Electron capture from C⁵⁺ (n = 3) into Na¹⁰⁺ (n = 5)

An electron in ℝ³ has H = −½Δ − 11/r_A − 6/r_B in atomic units, with A and B fixed R apart. In ξ = (r_A+r_B)/R and η = (r_B−r_A)/R, the level 5dσ of NaC¹⁶⁺ has axial angular momentum m = 0, 2 nodes in ξ and 2 nodes in η, and 6fσ has one more in η (the names are those of the united atom). How close do their energies E come for 6 ≤ R ≤ 10?

Bounds are rounded outwards (lower ones down, upper ones up). Percentages and the tables' bounds on the gap come from the printed numbers.

A's n = 5 parabolic state with n₁ = 2, n₂ = 2 has E ≈ −121/50 − 6/R + 1800/(121R³), and B's n = 3 state with n₂ = 0 has E ≈ −2 − 11/R + 33/(2R²) − 22/R³. To order 1/R these uncertified curves meet at 5/(21/50) = 11.9, and with all their terms at 8.50. Their combinations have 2 + 0 = 2 or 3 nodes in η.

With E = −2p²/R², 2r_Ar_B(H−E) is the sum of X = −∂(ξ²−1)∂ + p²(ξ²−1) − 17Rξ on ξ > 1 and Y = −∂(1−η²)∂ + p²(1−η²) − 5Rη on |η| < 1. Both levels use X's third eigenvalue α, with Y's third or fourth β. Those never coincide, so 5dσ and 6fσ can't cross. As α + β grows with p and vanishes at a level, the level is above a trial energy exactly when α + β > 0 there. On Laguerre and Legendre series, X and Y are diagonal plus a sum of squares. Dropping the squares beyond a cut gives exact floors under α and β, and zeroing the coefficients beyond it gives ceilings.
At R = 8.3152 and p = 10.394, 5dσ has α ≤ −59.0896 and β ≤ 59.0888, so α + β ≤ −0.0008, and 6fσ has α ≥ −59.0897 and β ≥ 59.0904, so α + β ≥ 0.0007. In Y, 108.0(1−η²) − 41.58η crests at η = −0.19 with the value 112.0, 52.9 above 5dσ's β ≈ 59.1, so the electron has to tunnel from B to A.

At 8.3152, cuts at N Laguerre and L Legendre terms give:
N | L | 5dσ | 6fσ | apart by at least | time
4 | 11 | [−3.29, −3.12] | [−3.15, −3.08] | overlap | 10 ms
4 | 13 | [−3.156, −3.121] | [−3.145, −3.119] | overlap | 10 ms
5 | 15 | [−3.12582, −3.12498] | [−3.12514, −3.12486] | overlap | 20 ms
5 | 17 | [−3.12516, −3.12500] | [−3.12510, −3.12495] | overlap | 20 ms
6 | 17 | [−3.125039, −3.125028] | [−3.124984, −3.124975] | 0.000044 | 10 ms
6 | 19 | [−3.1250298, −3.1250295] | [−3.1249766, −3.1249763] | 0.0000529 | 20 ms

From 6 to 10 the two trade places. The last column has each one's probability (uncertified) of being on B's side of the crest in Y's potential.
R | 5dσ | 6fσ | gap ≤ | on B
6 | [−3.481, −3.480] | [−3.385, −3.384] | 0.097 | >0.99, <0.01
8.313 | [−3.125268, −3.125267] | [−3.125175, −3.125174] | 9.4×10⁻⁵ | 0.91, 0.09
8.3145 | [−3.125102, −3.125101] | [−3.125043, −3.125042] | 6.0×10⁻⁵ | 0.71, 0.29
8.3152 | [−3.12502955, −3.12502954] | [−3.12497639, −3.12497638] | 5.32×10⁻⁵ | 0.51, 0.49
8.316 | [−3.124954, −3.124953] | [−3.124895, −3.124894] | 6.0×10⁻⁵ | 0.28, 0.72
8.317 | [−3.124866, −3.124865] | [−3.124785, −3.124784] | 8.2×10⁻⁵ | 0.12, 0.88
10 | [−3.010, −3.009] | [−2.959, −2.958] | 0.052 | <0.01, >0.99

A table says nothing between its rows, but the product RE falls as R grows, by the virial theorem. So on a stretch [x, y] the gap is at least (y × 6fσ's floor at y − x × 5dσ's ceiling at x)/y. For instance,
on [9.84, 10], (9.84×3.018 − 10×2.959)/10 ≥ 0.0107;
on [9.69, 9.84], (9.69×3.027 − 9.84×2.973)/9.84 ≥ 0.00785;
on [9.56, 9.69], (9.56×3.035 − 9.69×2.986)/9.69 ≥ 0.00828;
on [8.315201, 8.315267], (8.315201×3.125029 − 8.315267×3.12497)/8.315267 ≥ 3.41×10⁻⁵;
on [8.315134, 8.315201], (8.315134×3.125036 − 8.315201×3.124977)/8.315201 ≥ 3.38×10⁻⁵;
on [8.315067, 8.315134], (8.315067×3.125042 − 8.315134×3.124983)/8.315134 ≥ 3.38×10⁻⁵;
on [6.11, 6.29], (6.11×3.458 − 6.29×3.342)/6.29 ≥ 0.0170;
on [6, 6.11], (6×3.48 − 6.11×3.368)/6.11 ≥ 0.0493.
193 stretches prove a gap of at least 3.00×10⁻⁵, 298 stretches (6.8 s) prove 4.90×10⁻⁵, and 552 stretches (9.2 s) prove 5.25×10⁻⁵. So the least gap is in [5.25×10⁻⁵, 5.32×10⁻⁵], which fixes it to 1.3%; its top end is 0.0027% of C⁵⁺'s n = 3 binding energy.

The slopes of the two series differ by 5/R² − 33/R³ + 111/R⁴ = 0.0381 at R = 8.32. With that, Landau–Zener theory (no bound) gives even odds of capture in one passage at the radial speed π(5.32×10⁻⁵)²/(2 ln 2 × 0.0381) = 1.7×10⁻⁷.